The saturation field of a spin-(½, ½, 1) Heisenberg strip with three sites, one heptagon and one octagon per cell

Each cell n ∈ ℤ has spins aₙ, bₙ and cₙ of lengths ½, ½ and 1 (ħ = 1), and

H = H₀ − h Sᶻ_total, with H₀ = Σₙ [aₙ·bₙ + aₙ·bₙ₊₁ + bₙ·cₙ + cₙ·aₙ₊₂].

Bracket h_sat, the least h at which the polarized state is a ground state.

Upper bounds are rounded up.

The polarized state has ⟨H₀⟩ = 2 × 1/4 + 2 × 1/2 = 1.5 per cell. A magnon (one spin lowered by a step) of momentum k costs an eigenvalue of h + T, where the Hermitian matrix T has

T_aa = −2, T_bb = −2, T_cc = −1, T_ab = 0.5 (1 + e^(ik)), T_ac = 0.5√2 e^(−2ik), T_bc = 0.5√2.

With u = cos k, det(h + T) = h³ − 5h² − 0.5uh + 6.5h + 2u³ + u² − u − 2. This is h(h − 3)(h − 2) at k = 0 and (h − 2)(h² − 3h + 1) at k = π. Over all k, the largest root in h occurs at k ≈ 0.327π. Below it a magnon lowers the energy, so h_sat ≥ h₁ ≈ 3.2809897.

For each spin let ν = s − Sᶻ and β = S⁺/√(2s). Then, summing the quadratic form over sites, H = const + β†(h + T)β + V, with

V = Σₙ [ν(aₙ)ν(bₙ) + ν(aₙ)ν(bₙ₊₁) + ν(bₙ)ν(cₙ) + ν(cₙ)ν(aₙ₊₂) + (h − 1) ν(cₙ)(ν(cₙ) − 1)/2].

Every part is nonnegative at h₁, so h_sat = h₁ exactly.

For comparison, H is the sum of the translates of

K = (1/2) (a₂·b₂ + a₃·b₃) + a₂·b₃ + b₂·c₂ + c₁·a₃ − h[(1/2) (aᶻ₂ + aᶻ₃ + bᶻ₂ + bᶻ₃ + cᶻ₁ + cᶻ₂)],

whose polarized state lies below all its states with 1, 2, 3 and 4 magnons beyond h ≈ 3.5321, 3.463, 2.864 and 2.155 respectively (no larger number needs more than the highest of these), so h_sat ≤ 3.533. Adding to K the best terms that cancel between translates gives 3.28099.

With coupling g on cₙ·aₙ₊₂, the cluster c₁…a₄ confirms each h₁ as h_sat to 0.00001:

g | h₁ | reached at
−1 | 1 + √3 ≈ 2.7321 | k = 0
0.25 | 2.8144 | k ≈ 0.184π
0.5 | 2.9266 | k ≈ 0.282π
1.5 | 3.7672 | k ≈ 0.341π
2 | 4.3482 | k ≈ 0.347π
3 | 5.6644 | k ≈ 0.352π